Four estimates tested against bounds for the Bose–Hubbard model on a strip of three triangles

The bonds ⟨ij⟩ are 1–2, 1–3, 2–3, 2–4, 3–4, 3–5, 4–5. N bosons have H = −Σ t(bᵢ†bⱼ + bⱼ†bᵢ) + Σ U nᵢ(nᵢ − 1)/2. On which side of the lowest eigenvalue E₀ do the usual estimates from three moments of a state φ fall?
  (a) N = 2; t = 2 on 1–3, 3–5 and 1 elsewhere; U = 1 on site 3 and −1 elsewhere; φ is built from a configuration of lowest energy
  (b) N = 2; t = 2 on 2–4, 3 on 2–3, 3–4 and 1 elsewhere; U = 4 on sites 2, 4 and 12 elsewhere; φ is built from a configuration of lowest energy

Bounds are rounded outwards (lower ones down, upper ones up), while estimates and Ritz values are rounded to the nearest. Percentages come from the rounded numbers as printed.

(a) Use the symmetric wavefunction ψ of the N positions, labelled by the sites' occupations. A hop from a site with n bosons then carries a factor n. No off-diagonal element is positive, so by Perron–Frobenius some ground state is nonnegative and has every symmetry. Up to the site permutation (1 5)(2 4), the amplitudes (with their weights) are ψ₁ on 20000 (2), ψ₂ on 11000 (4), ψ₃ on 10100 (4), ψ₄ on 10010 (4), ψ₅ on 10001 (2), ψ₆ on 02000 (2), ψ₇ on 01100 (4), ψ₈ on 01010 (2), ψ₉ on 00200 (1). The weight w counts the configurations that share an amplitude, times N!/Π nᵢ!. H is symmetric for the squared norm Σ wψ², and ⟨H⟩ = Σ wψ(Hψ)/Σ wψ². On the amplitudes, H acts as
  (Hψ)₁ = −ψ₁ − 2ψ₂ − 4ψ₃
  (Hψ)₂ = −ψ₁ − ψ₃ − ψ₄ − ψ₆ − 2ψ₇
  (Hψ)₃ = −2ψ₁ − ψ₂ − ψ₄ − 2ψ₅ − ψ₇ − 2ψ₉
  (Hψ)₄ = −ψ₂ − ψ₃ − ψ₅ − 2ψ₇ − ψ₈
  (Hψ)₅ = −4ψ₃ − 2ψ₄
  (Hψ)₆ = −2ψ₂ − ψ₆ − 2ψ₇ − 2ψ₈
  (Hψ)₇ = −2ψ₂ − ψ₃ − 2ψ₄ − ψ₆ − ψ₇ − ψ₈ − ψ₉
  (Hψ)₈ = −2ψ₄ − 2ψ₆ − 2ψ₇
  (Hψ)₉ = −8ψ₃ − 4ψ₇ + ψ₉

φ = (1, 0, 0, 0, 0, 0, 0, 0, 0) has Hφ = (−1, −1, −2, 0, 0, 0, 0, 0, 0) and H²φ = (11, 3, 3, 3, 8, 2, 4, 0, 16). Its means of H, H² and H³ are −2/2, 22/2, −58/2, so its energy is η = −1, with variance σ² = 10 and third central moment κ = 2. In the span of φ and Hφ, the Ritz values are η + y ± √(y² + σ²) with y = κ/(2σ²), here −9/10 ± √(1/100 + 10) ≈ −4.064, 2.264, and φ's squared overlap with the lower state is p = [1 + y/√(y² + σ²)]/2 ≈ 0.516.

For any positive ψ, the lowest level is a weighted average of the entry-by-entry ratios Hψ/ψ, as the overlap of ψ with that nonnegative ground state shows. So the least ratio is a lower bound (Barta), while ⟨H⟩ is an upper bound. ψ = (35, 28, 45, 27, 31, 28, 40, 25, 60) gives Hψ = (−271, −215, −347, −209, −234, −214, −308, −190, −460), with ratios of about −7.74, −7.68, −7.71, −7.74, −7.55, −7.64, −7.7, −7.6, −7.67. The least gives E₀ ≥ −271/35 ≥ −7.7429, and ⟨H⟩ = (−18970 − 24080 − 62460 − 22572 − 14508 − 11984 − 49280 − 9500 − 27600)/(2450 + 3136 + 8100 + 2916 + 1922 + 1568 + 6400 + 1250 + 3600) ≤ −7.6878.

Hence −7.7429 ≤ E₀ ≤ −7.6878, a gap of 0.82% of the trial energy's depth below the best unsymmetrized configuration (at −1). Numerically (uncertified) E₀ ≈ −7.6882, so the lower bound has over 99% of the slack.

Set against that enclosure, the estimates from φ (with the Ritz values and p unrounded) are
  Weinstein, η − σ: −4.162, above E₀
  Temple, η − σ²/(β − η) with the upper Ritz value for β: −4.064, above E₀
  Davidson, which multiplies the lower Ritz value's gain on η by 2 − p: −5.547, above E₀
  connected moments, η − σ⁴/κ: −51.000, below E₀
Temple's formula has returned the lower Ritz value, an upper bound: it needs a β that is at most the second level. Weinstein's interval η ± σ always holds some level, but here not the lowest.

(b) Now
  (Hψ)₁ = 12ψ₁ − 2ψ₂ − 2ψ₃
  (Hψ)₂ = −ψ₁ − 3ψ₃ − 2ψ₄ − ψ₆ − ψ₇
  (Hψ)₃ = −ψ₁ − 3ψ₂ − 3ψ₄ − ψ₅ − ψ₇ − ψ₉
  (Hψ)₄ = −2ψ₂ − 3ψ₃ − ψ₅ − ψ₇ − ψ₈
  (Hψ)₅ = −2ψ₃ − 2ψ₄
  (Hψ)₆ = −2ψ₂ + 4ψ₆ − 6ψ₇ − 4ψ₈
  (Hψ)₇ = −ψ₂ − ψ₃ − ψ₄ − 3ψ₆ − 2ψ₇ − 3ψ₈ − 3ψ₉
  (Hψ)₈ = −2ψ₄ − 4ψ₆ − 6ψ₇
  (Hψ)₉ = −4ψ₃ − 12ψ₇ + 12ψ₉

φ = (0, 1, 0, 0, 0, 0, 0, 0, 0) has Hφ = (−2, 0, −3, −2, 0, −2, −1, 0, 0) and H²φ = (−18, 18, 9, 10, 10, −2, 13, 18, 24). Its means of H, H² and H³ are 0/4, 72/4, −160/4, so η = 0, with σ² = 18 and κ = −40. The Ritz values are −10/9 ± √(100/81 + 18) ≈ −5.497, 3.275, and p ≈ 0.373.

ψ = (5, 23, 25, 25, 10, 45, 60, 58, 37) gives Hψ = (−36, −235, −256, −249, −100, −458, −613, −590, −376), with ratios of about −7.2, −10.22, −10.24, −9.96, −10, −10.18, −10.22, −10.17, −10.16. The least gives E₀ ≥ −10.24, and ⟨H⟩ = (−360 − 21620 − 25600 − 24900 − 2000 − 41220 − 147120 − 68440 − 13912)/(50 + 2116 + 2500 + 2500 + 200 + 4050 + 14400 + 6728 + 1369) ≤ −10.1781.

Hence −10.24 ≤ E₀ ≤ −10.1781, a gap of 0.61% of the trial energy's depth below the best unsymmetrized configuration (at 0). Numerically E₀ ≈ −10.1792, so the lower bound has 98% of the slack.

Set against that enclosure, the estimates from φ (with the Ritz values and p unrounded) are
  Weinstein: −4.243, above E₀
  Temple: −5.497, above E₀
  Davidson: −8.942, above E₀
  connected moments: 8.100, above E₀